Bounding an observable with 2-RDM conditions: one Se–F σ bond and two lone pairs of SeF⁻ at 2.25 Å

SeF⁻, with its nuclei 2.25 Å apart along z. We keep 6 electrons in 7 localized RHF/def2-TZVP orbitals, and freeze the other 38. Filled in the mean field: 1 = σ(Se–F), 2 = px(Se), 3 = py(Se). Empty: 4 = σ*(Se–F), 5 = outer dxy(Se), 6 = outer dx²−y²(Se), 7 = outer σ(Se–F). Outer orbitals lie beyond the valence shells.

H = Σ h_pq E_pq + ½ Σ (pq|rs)(E_pq E_rs − δ_qr E_ps), where E_pq = a_p†a_q + b_p†b_q, and a and b annihilate up and down electrons. Our bounds are for this finite model, defined by these rounded integrals, with h_pq = h_qp, (pq|rs) = (qp|rs) = (rs|pq) and all others zero. All energies are in millihartree.
h11 = −2198, h22 = −1748, h33 = −1748, h44 = −1806, h55 = −1154, h66 = −1152, h77 = −1032, h14 = −6, h17 = 46, h47 = −102
(11|11) = 779, (11|22) = 252, (11|33) = 252, (11|44) = 399, (11|55) = 249, (11|66) = 249, (11|77) = 446, (22|22) = 409, (22|33) = 362, (22|44) = 352, (22|55) = 382, (22|66) = 384, (22|77) = 328, (33|33) = 409, (33|44) = 352, (33|55) = 382, (33|66) = 384, (33|77) = 328, (44|44) = 409, (44|55) = 340, (44|66) = 341, (44|77) = 385, (55|55) = 394, (55|66) = 374, (55|77) = 324, (66|66) = 397, (66|77) = 325, (77|77) = 391
(12|12) = 3, (13|13) = 3, (14|14) = 105, (15|15) = 1, (16|16) = 1, (17|17) = 80, (23|23) = 23, (24|24) = 22, (25|25) = 64, (26|26) = 65, (27|27) = 21, (34|34) = 22, (35|35) = 64, (36|36) = 65, (37|37) = 21, (45|45) = 9, (46|46) = 9, (47|47) = 80, (56|56) = 11, (57|57) = 17, (67|67) = 17
(11|14) = −178, (11|17) = −100, (11|47) = 154, (22|14) = 50, (22|17) = 13, (22|46) = 3, (22|47) = −12, (22|67) = −17, (33|14) = 50, (33|17) = 13, (33|46) = −3, (33|47) = −12, (33|67) = 17, (44|14) = 8, (44|17) = −11, (44|47) = 32, (55|14) = 46, (55|17) = 13, (55|47) = −9, (66|14) = 47, (66|17) = 13, (66|47) = −10, (77|14) = −23, (77|17) = −24, (77|47) = 52
(12|24) = 8, (12|26) = 1, (12|35) = 1, (13|25) = 1, (13|34) = 8, (13|36) = −1, (14|17) = 71, (14|47) = −49, (15|45) = 3, (16|46) = 3, (17|47) = −15, (23|45) = 3, (23|57) = −17, (24|26) = 5, (24|27) = −5, (24|35) = 5, (25|34) = 5, (25|36) = −37, (25|37) = −27, (26|27) = −27, (26|35) = 37, (27|35) = −27, (34|36) = −5, (34|37) = −5, (36|37) = 27, (45|57) = −4, (46|67) = −4

We want two-sided bounds on A = S3·S5, the spin correlation of py(Se) and outer dxy(Se), in the lowest singlet. Which conditions matter for it? The variational 2-RDM (two-electron reduced density matrix) lower bound, or bootstrap, is a semidefinite program. Its unknowns are the one- and two-body moments (expectation values), and it minimizes ⟨H⟩ under conditions that the true state meets. The moments that it finds, the minimizer, need not be those of any state. They can be taken real, and averaged over spin rotations and the changes of orbitals' signs that leave H unchanged. We start with the sum rules ⟨N⟩ = 6, ⟨E_pq N⟩ = 6⟨E_pq⟩ and ⟨S²⟩ = 0, and with ⟨O†O⟩ ≥ 0 for every O that removes two electrons (the P condition), adds two (Q) or moves one (G). To bound A, we minimize ⟨A⟩ or ⟨−A⟩ instead, with the ceiling ⟨H⟩ ≤ −6437.25, which is just above the energy of the trial state. At each step we try further conditions, going on to larger ones, up to a limit, if none gains much. We shortlist them by their results, and from that list keep the cheapest that narrows the range at least three quarters as much as the best. Tables also give the gain in the energy bound.

For orbital 1, say, α1 = a1†a1, β1 = b1†b1, α1′ = 1 − α1, n1 = E11, m1 = 2 − n1, S1 is its spin, and z1, s1 and d1 project on zero, single and double occupation. A configuration lists the number of electrons in each orbital. We compare with a trial state, here the lowest singlet eigenvector, at −6437.259. Its main configurations, with their weights rounded down, are 2220000 94.6%, 0222000 1.1%, 2202000 0.68%, 2022000 0.68%, 2110110 0.66%, 0221001 0.40%. Numbers are computed in floating point unless they are called proved. Proved bounds are rounded outwards. Unproved energies and gains can be off by 1 in their last digit, as we round them so that they add up. Working uses the printed numbers, an expectation value given without working uses the unrounded moments, and a 0 may be a small number rounded.

The trial state has ⟨A⟩ = −0.00338. Adding λA to H, made Hermitian, would change its energy by λ⟨A⟩ − ½χλ² to second order, with χ = 0.00515 per hartree. So actual states with a small extra energy g can shift ⟨A⟩ by about √(2χg). P, Q and G bound the energy by −6442.553, which is g = 5.303 below the ceiling, and that suggests a range of ±0.00739. Diagonalizing H + λA for all λ shows that actual singlet states within that g shift it by −0.01046 and +0.00560 at most.

Step 1. The range is −0.01754 to 0.00547, a width of 0.02301. We always look at the end that is further from the trial state's value. Here that is the lower end, the minimizer of ⟨A⟩. We show a few of the moments, rounded, in units of 10⁻⁴. We mostly pick ones that differ a lot from the trial state's, or that A or a test below depends on.
moment | meaning | trial state | minimizer
d5 | outer dxy(Se) doubly occupied | 46 | 74
m3 | holes in py(Se) | 344 | 646
m1n4 | holes in σ(Se–F) times electrons in σ*(Se–F) | 576 | 606
m1n7 | holes in σ(Se–F) times electrons in outer σ(Se–F) | 124 | 192
m2m3 | holes in px(Se) times holes in py(Se) | 94 | 458
S3·S5 | spin correlation of py(Se) and outer dxy(Se) | −34 | −175
E62E53 | electrons from px(Se) to outer dx²−y²(Se) and from py(Se) to outer dxy(Se) | −1413 | −2223
Against the trial state, the minimizer changes the terms of H that move no electrons by +20.88. Among the others, it saves most on moving two electrons from px(Se) and py(Se) to outer dxy(Se) and outer dx²−y²(Se) (−6.84), then two electrons from px(Se) and py(Se) to outer dxy(Se) and outer σ(Se–F) (−3.65), then a pair from px(Se) to outer dxy(Se) (−3.41).
With K = n4 + n5 + n6 + n7 electrons excited, ⟨K(K − 1)⟩/⟨K⟩ would be 1 for double excitations alone. It is 1.02 in the trial state and 1.94 in the minimizer, whose excitations come in larger bunches.

To find the numbered tests, we scan thousands of simple inequalities at the minimizer, and pick a few that it breaks, favouring short ones with a large estimated gain.

Erdahl's T1 condition is ⟨O†O + OO†⟩ ≥ 0 for any sum O of products of three annihilators. The three-body terms cancel.
(1) This tests the spins and occupations of σ(Se–F), σ*(Se–F) and outer σ(Se–F) with the T1 operators u = a1a4b7, v = a1b4a7 and w = b1a4a7, writing (u,v) for ⟨u†v + vu†⟩.
(u,u) = ⟨α1α4β7 + α1′α4′β7′⟩ = ⟨α1′ − α1′α4 − α1′β7 + α4β7⟩ = 196 − 162 − 47 + 30 = 17
(v,v) = ⟨α1β4α7 + α1′β4′α7′⟩ = ⟨α1′ − α1′β4 − α1′α7 + β4α7⟩ = 196 − 142 − 49 + 30 = 35
(w,w) = ⟨β1α4α7 + β1′α4′α7′⟩ = ⟨β1′ − β1′α4 − β1′α7 + α4α7⟩ = 196 − 142 − 47 + 1 = 8
(u,v) = ⟨−a4†b7†b4a7⟩ = −29
(u,w) = ⟨−a1†b7†b1a7⟩ = −3
(v,w) = ⟨−a1†b4†b1a4⟩ = −20
For O = u + v + w, (O,O) = 17 + 35 + 8 + 2(−29) + 2(−3) + 2(−20) = −44, which is impossible. The trial state gives 0.1.

(2) X = α3′ + β5 − α5 takes integer values, so X(X − 1) ≥ 0.
⟨½X(X − 1)⟩ = ⟨α5 − α3′α5 + α3′β5 − α5β5⟩ = 164 − 146 + 29 − 74 = −27, which is impossible. The trial state gives 19.1.

(3) An orbital that is empty or doubly occupied acts as a spin ½ (Anderson's pseudospin), which adding a pair flips. W = ¼[(n2 − 1)(n3 − 1) + (E23² + E32²)] is a product of the pseudospins of px(Se) and py(Se). It is ¼ or −¾ if neither is singly occupied, and otherwise 0. So W ≤ ¼(1 − s3).
⟨¼(1 − s3) − W⟩ = ⟨¼ m2 + ½ z3 − ¼ m2m3 − ½ E32²⟩ = ¼(577) + ½(162) − ¼(458) − ½(293) ≈ −36, which is impossible. The trial state gives 15.3.

T2 is like T1, but for products of a creator followed by two annihilators. Braces limit O to some orbitals. Three sets in braces give the orbitals for each of O's three factors. We can ask that a few orbitals have a positive reduced density matrix, with only the electron numbers and spins that the other orbitals can complete. Its higher moments are new unknowns, shared with any other condition on those orbitals. A triangle inequality says that the probabilities of an occupation pattern on three spin orbitals and of its opposite have a nonnegative sum. The Brillouin conditions are ⟨[H, E_pq]⟩ = 0, which holds in any eigenstate.
A condition's cost is its number of Lagrange multipliers: one for an equation or inequality, and r(r + 1)/2 for each spin block with r rows, which makes 3724 for P, Q and G.
To search for good orbitals for a type of condition, we estimate the gains of many choices for the end that we look at, solve with up to three of the most promising, and list the best for that end. Other candidates may just take the orbitals of a numbered test. In all we solve with 19 conditions, and list 11. From a long list like this one we also drop some at random, but never the best of all for that end.
condition | cost | energy gain | least ⟨A⟩ | greatest ⟨A⟩ | width
(2) alone | 1 | 0.000 | −0.01688 | 0.00547 | 0.02235
(1) alone | 1 | 0.208 | −0.01706 | 0.00524 | 0.02230
density matrix of {3,5} | 15 | 0.000 | −0.01688 | 0.00479 | 0.02167
density matrix of {2,3} | 15 | 0.000 | −0.01717 | 0.00547 | 0.02264
Brillouin conditions | 21 | 0.000 | −0.01754 | 0.00547 | 0.02301
T1 on {1,4,7} | 37 | 0.343 | −0.01685 | 0.00515 | 0.02200
(3) for every choice of orbitals | 42 | 0.000 | −0.01717 | 0.00547 | 0.02264
density matrix of {2,3,5} | 105 | 0.001 | −0.01595 | 0.00400 | 0.01995
T1 on {1}{1,4,7}{4,5,6,7} | 151 | 0.329 | −0.01684 | 0.00512 | 0.02196
T2 on {4,5,6,7}†{2,3}{5,6} | 664 | 1.348 | −0.01419 | 0.00303 | 0.01722
all triangle inequalities | 728 | 0.208 | −0.01649 | 0.00523 | 0.02172
The Brillouin conditions close 0% of the energy gap, and 0% of the range. We keep T2 on {4,5,6,7}†{2,3}{5,6}.

Step 2. We look at the lower end, the minimizer of ⟨A⟩.
moment | meaning | trial state | minimizer
m1m3 | holes in σ(Se–F) times holes in py(Se) | 9 | 355
m2m3 | holes in px(Se) times holes in py(Se) | 94 | 370
S3·S5 | spin correlation of py(Se) and outer dxy(Se) | −34 | −142
E32² | a pair from px(Se) to py(Se) | 224 | 278
E62E53 | electrons from px(Se) to outer dx²−y²(Se) and from py(Se) to outer dxy(Se) | −1413 | −2168
⟨K(K − 1)⟩/⟨K⟩ is 2.19, against 1.02 in the trial state.

(4) This tests the amplitude for moving a pair from px(Se) to py(Se) with the T2 operators u = b3†a2a6, v = b2†a3a6 and w = b7†a2a3.
(u,u) = ⟨α2β3′α6 + α2′β3α6′⟩ = ⟨α2′ − α2′β3′ − α2′α6 + β3′α6⟩ = 248 − 86 − 102 + 66 = 126
(v,v) = ⟨β2′α3α6 + β2α3′α6′⟩ = ⟨α3′ − β2′α3′ + β2′α6 − α3′α6⟩ = 271 − 86 + 42 − 91 = 136
(w,w) = ⟨α2α3β7′ + α2′α3′β7⟩ = ⟨1 − α2′ − α3′ − β7 + α2′α3′ + α2′β7 + α3′β7⟩ = 10000 − 248 − 271 − 65 + 99 + 38 + 46 = 9599
(u,v) = ⟨−a3†b3†b2a2⟩ = −139
(u,w) = ⟨−a6†b7†b3a3⟩ = 306
(v,w) = ⟨a6†b7†b2a2⟩ = 260
For O = 16u + 15v − w, (O,O) = 256(126) + 225(136) + 9599 + 480(−139) − 32(306) − 30(260) = −11857, which is impossible. The trial state gives 6669.

(5) W = ¼[(n2 − 1)(n3 − 1) + (E23² + E32²)] is a product of the pseudospins of px(Se) and py(Se). It is ¼ or −¾ if neither is singly occupied, and otherwise 0. So W ≤ ¼(1 − s2).
⟨¼(1 − s2) − W⟩ = ⟨¼ m3 + ½ z2 − ¼ m2m3 − ½ E32²⟩ = ¼(542) + ½(173) − ¼(370) − ½(278) = −9.5, which is impossible. The trial state gives 15.3.

T2′ extends T2 by letting each of its two squares add its own single annihilators, on any of the same orbitals, to O.
We solve with 31 conditions, and list 10.
condition | cost | energy gain | least ⟨A⟩ | greatest ⟨A⟩ | width
(4) with any coefficients | 6 | 0.009 | −0.01400 | 0.00298 | 0.01698
Brillouin conditions | 21 | 0.000 | −0.01419 | 0.00303 | 0.01722
(5) for every choice of orbitals | 42 | 0.000 | −0.01403 | 0.00303 | 0.01706
T1 on {1,4}{1,3,7}{3,4,7} | 181 | 0.207 | −0.01387 | 0.00281 | 0.01668
T2 on {2,3,5,7} | 2380 | 0.200 | −0.01317 | 0.00269 | 0.01586
T1 on {2,3,4,5,6,7} | 2695 | 0.463 | −0.01278 | 0.00245 | 0.01523
T2 on {1,4,5,6}†{1,4,7}{4,5,6} | 2874 | 0.048 | −0.01399 | 0.00289 | 0.01688
T2′ on {2,3,5,7} | 2928 | 0.240 | −0.01306 | 0.00263 | 0.01569
all of T1 | 6958 | 1.003 | −0.01169 | 0.00166 | 0.01335
T2′ on {2,3,5,6,7}†{2,3,6}{2,3,5,7} | 7140 | 1.379 | −0.01049 | 0.00113 | 0.01162
We keep T2′ on {2,3,5,6,7}†{2,3,6}{2,3,5,7}.

Step 3. We look at the lower end, the minimizer of ⟨A⟩.
moment | meaning | trial state | minimizer
m3 | holes in py(Se) | 344 | 471
m1n4 | holes in σ(Se–F) times electrons in σ*(Se–F) | 576 | 608
m1n7 | holes in σ(Se–F) times electrons in outer σ(Se–F) | 124 | 171
S3·S5 | spin correlation of py(Se) and outer dxy(Se) | −34 | −105
E62E53 | electrons from px(Se) to outer dx²−y²(Se) and from py(Se) to outer dxy(Se) | −1413 | −2126
⟨K(K − 1)⟩/⟨K⟩ is 1.44, against 1.02 in the trial state.

(6) This tests the amplitude for moving an electron from σ*(Se–F) to outer σ(Se–F) with the T1 operators u = a1a4b7, v = a1a7b7 and w = a1a4b4.
(u,u) = ⟨α1α4β7 + α1′α4′β7′⟩ = ⟨α1′ − α1′α4 − α1′β7 + α4β7⟩ = 186 − 160 − 43 + 33 = 16
(v,v) = ⟨α1α7β7 + α1′α7′β7′⟩ = ⟨α1′ − α1′α7 − α1′β7 + α7β7⟩ = 186 − 42 − 43 + 19 = 120
(w,w) = ⟨α1α4β4 + α1′α4′β4′⟩ = ⟨α1′ − α1′α4 − α1′β4 + α4β4⟩ = 186 − 160 − 144 + 289 = 171
(u,v) = ⟨−a7†a4α1′ + a7†a4β7⟩ = −59 + 15 = −44
(u,w) = ⟨−b7†b4α1′ + b7†b4α4⟩ = −58 + 13 = −45
(v,w) = ⟨a7†b7†b4a4⟩ = 57
For O = 6u + 2v + w, (O,O) = 36(16) + 4(120) + 171 + 24(−44) + 12(−45) + 4(57) = −141, which is impossible. The trial state gives 54.

Doublet or quartet limits O to that spin.
We solve with 11 conditions, and list 7.
condition | cost | energy gain | least ⟨A⟩ | greatest ⟨A⟩ | width
(6) with any coefficients | 6 | 0.046 | −0.01038 | 0.00107 | 0.01145
Brillouin conditions | 21 | 0.000 | −0.01048 | 0.00113 | 0.01161
doublet T2 on {1,4}†{4,7}{1,4,7} | 136 | 0.105 | −0.01038 | 0.00109 | 0.01147
T1 on {1,7}{1,2,4}{2,4,7} | 181 | 0.152 | −0.01015 | 0.00097 | 0.01112
all triangle inequalities | 728 | 0.007 | −0.01046 | 0.00112 | 0.01158
T1 on {1,2,4,5,7} | 875 | 0.180 | −0.01010 | 0.00096 | 0.01106
density matrix of {1,4,5,7} | 902 | 1.079 | −0.00856 | 0.00005 | 0.00861
We keep the density matrix of {1,4,5,7}.

Step 4. We look at the lower end, the minimizer of ⟨A⟩.
moment | meaning | trial state | minimizer
m1n6 | holes in σ(Se–F) times electrons in outer dx²−y²(Se) | 7 | 171
S3·S5 | spin correlation of py(Se) and outer dxy(Se) | −34 | −86
S4·S6 | spin correlation of σ*(Se–F) and outer dx²−y²(Se) | −3 | −19
E62E53 | electrons from px(Se) to outer dx²−y²(Se) and from py(Se) to outer dxy(Se) | −1413 | −1998
E63E73 | electrons from py(Se) to outer dx²−y²(Se) and from py(Se) to outer σ(Se–F) | −337 | −473
⟨K(K − 1)⟩/⟨K⟩ is 1.39, against 1.02 in the trial state.

(7) This tests the amplitude for moving an electron from σ*(Se–F) to outer σ(Se–F) with the T1 operators u = a1a4a6 and v = a1a6a7.
(u,u) = ⟨α1α4α6 + α1′α4′α6′⟩ = ⟨α1′ − α1′α4 − α1′α6 + α4α6⟩ = 184 − 153 − 42 + 36 = 25
(v,v) = ⟨α1α6α7 + α1′α6′α7′⟩ = ⟨α1′ − α1′α6 − α1′α7 + α6α7⟩ = 184 − 42 − 33 + 9 = 118
(u,v) = ⟨a7†a4α1′ − a7†a4α6⟩ = 64 − 2 = 62
For O = 2u − v, (O,O) = 4(25) + 118 − 4(62) = −30, which is impossible. The trial state gives 20.6.

The stability condition is ⟨[O†, [H, O]]⟩ ≥ 0 for every combination O of the E_pq, which keeps N and S and so can't lower the energy.
We solve with 20 conditions, and list 10.
condition | cost | energy gain | least ⟨A⟩ | greatest ⟨A⟩ | width
(7) with any coefficients | 3 | 0.018 | −0.00852 | 0.00005 | 0.00857
Brillouin conditions | 21 | 0.000 | −0.00855 | 0.00005 | 0.00860
T1 on {1,4,6,7} | 220 | 0.032 | −0.00847 | 0.00005 | 0.00852
density matrix of {1,4,6,7} | 902 | 0.185 | −0.00799 | −0.00019 | 0.00780
stability condition | 1225 | 0.036 | −0.00852 | 0.00005 | 0.00857
T1 on {1,2,4}{5,6,7}{2,3,4,6} | 1953 | 0.044 | −0.00844 | 0.00004 | 0.00848
T2 on {2,3,5,6,7}†{5,6}{2,3,4,5,6,7} | 6085 | 0.343 | −0.00774 | −0.00018 | 0.00756
T2′ on {2,4,5,6}†{2,3,4,5}{2,3,4,7} | 6280 | 0.026 | −0.00846 | 0.00003 | 0.00849
all of T1 | 6958 | 0.174 | −0.00811 | −0.00012 | 0.00799
T2′ on {2,3,5,6,7} | 10455 | 0.290 | −0.00790 | −0.00026 | 0.00764
We keep the density matrix of {1,4,6,7}.

Step 5. We look at the lower end, the minimizer of ⟨A⟩.
moment | meaning | trial state | minimizer
m3n7 | holes in py(Se) times electrons in outer σ(Se–F) | 41 | 60
S2·S6 | spin correlation of px(Se) and outer dx²−y²(Se) | −34 | −65
S3·S5 | spin correlation of py(Se) and outer dxy(Se) | −34 | −80
E62E53 | electrons from px(Se) to outer dx²−y²(Se) and from py(Se) to outer dxy(Se) | −1413 | −1951
E72E35 | electrons from px(Se) to outer σ(Se–F) and from outer dxy(Se) to py(Se) | −47 | −78

(8) This tests the amplitude for moving two electrons from px(Se) and outer dxy(Se) to py(Se) and outer σ(Se–F) with the T1 operators u = b1a3a7, v = b1a2a5 and w = a1b3a7.
(u,u) = ⟨β1α3α7 + β1′α3′α7′⟩ = ⟨α7 + β1′α3′ − β1′α7 − α3′α7⟩ = 51 + 2 − 32 − 14 = 7
(v,v) = ⟨β1α2α5 + β1′α2′α5′⟩ = ⟨α5 + β1′α2′ − β1′α5 − α2′α5⟩ = 115 + 7 − 3 − 73 = 46
(w,w) = ⟨α1β3α7 + α1′β3′α7′⟩ = ⟨α7 + α1′β3′ − α1′α7 − β3′α7⟩ = 51 + 2 − 32 − 17 = 4
(u,v) = ⟨a3†a7†a5a2⟩ = 24
(u,w) = ⟨−a1†b3†b1a3⟩ = 0
(v,w) = 0
For O = 6u − 3v + w, (O,O) = 36(7) + 9(46) + 4 − 36(24) + 12(0) − 6(0) = −194, which is impossible. The trial state gives 130.

We solve with 14 conditions, and list 10.
condition | cost | energy gain | least ⟨A⟩ | greatest ⟨A⟩ | width
(8) alone | 1 | 0.000 | −0.00798 | −0.00019 | 0.00779
Brillouin conditions | 21 | 0.000 | −0.00799 | −0.00019 | 0.00780
T1 on {1}{2,3}{5,7} | 46 | 0.026 | −0.00789 | −0.00022 | 0.00767
density matrices of {1,2,3}, {1,2,4}, {1,2,5} and {1,2,6} | 420 | 0.000 | −0.00799 | −0.00019 | 0.00780
all triangle inequalities | 728 | 0.000 | −0.00799 | −0.00019 | 0.00780
quartet T2 on {2,3,5,6,7}†{2,4,5,6,7}{3,4,5,6,7} | 2850 | 0.237 | −0.00749 | −0.00036 | 0.00713
T2′ on {2,4,6,7} | 2928 | 0.002 | −0.00793 | −0.00019 | 0.00774
quartet T2 on {2,3,4,5,6,7} | 4095 | 0.245 | −0.00738 | −0.00041 | 0.00697
quartet T2 on {2,4,5,6,7}†{1,3,4,5,6,7}{2,3,4,5,6,7} | 5565 | 0.223 | −0.00741 | −0.00035 | 0.00706
all of T1 | 6958 | 0.248 | −0.00742 | −0.00049 | 0.00693
We keep quartet T2 on {2,3,5,6,7}†{2,4,5,6,7}{3,4,5,6,7}.

Step 6. We look at the lower end, the minimizer of ⟨A⟩.
moment | meaning | trial state | minimizer
m2 | holes in px(Se) | 344 | 419
S2·S6 | spin correlation of px(Se) and outer dx²−y²(Se) | −34 | −64
S3·S5 | spin correlation of py(Se) and outer dxy(Se) | −34 | −75
E62E53 | electrons from px(Se) to outer dx²−y²(Se) and from py(Se) to outer dxy(Se) | −1413 | −1931
E72E53 | electrons from px(Se) to outer σ(Se–F) and from py(Se) to outer dxy(Se) | 339 | 475

We solve with 12 conditions, and list 10.
condition | cost | energy gain | least ⟨A⟩ | greatest ⟨A⟩ | width
Brillouin conditions | 21 | 0.001 | −0.00749 | −0.00036 | 0.00713
quartet T1 | 630 | 0.038 | −0.00738 | −0.00050 | 0.00688
all triangle inequalities | 728 | 0.000 | −0.00749 | −0.00036 | 0.00713
density matrix of {2,4,6,7} | 902 | 0.149 | −0.00706 | −0.00062 | 0.00644
stability condition | 1225 | 0.000 | −0.00749 | −0.00036 | 0.00713
doublet T2 on {2,3,4,5,6,7}†{2,3,5,6}{2,3,5,6} | 4656 | 0.149 | −0.00716 | −0.00053 | 0.00663
doublet T1 | 6328 | 0.099 | −0.00719 | −0.00051 | 0.00668
all of T1 | 6958 | 0.106 | −0.00717 | −0.00055 | 0.00662
T2 on {2,3,5,6,7}†{2,3,5,6}{2,3,4,5,6} | 8535 | 0.309 | −0.00692 | −0.00068 | 0.00624
doublet T2 on {1,2,3,5,6,7}†{1,2,3}{2,3,5,6,7} | 12246 | 0.000 | −0.00749 | −0.00036 | 0.00713
We keep the density matrix of {2,4,6,7}.

For comparison, we add whole conditions to P, Q and G in place of ours.
condition | cost | energy gap | width | width with the Brillouin conditions too
all of T1 | 6958 | 4.039 | 0.01855 | 0.01855
all of T2′ | 74781 | 0.084 | 0.00204 | 0.00204

For the conditions that we kept, the Lagrange multipliers write A and −A as constants plus terms with nonnegative expectation values (sum-of-squares certificates, too long to print). Rounding them and the trial state, checking in exact arithmetic and rounding the result outwards proves −0.00706 ≤ ⟨A⟩ ≤ −0.00062.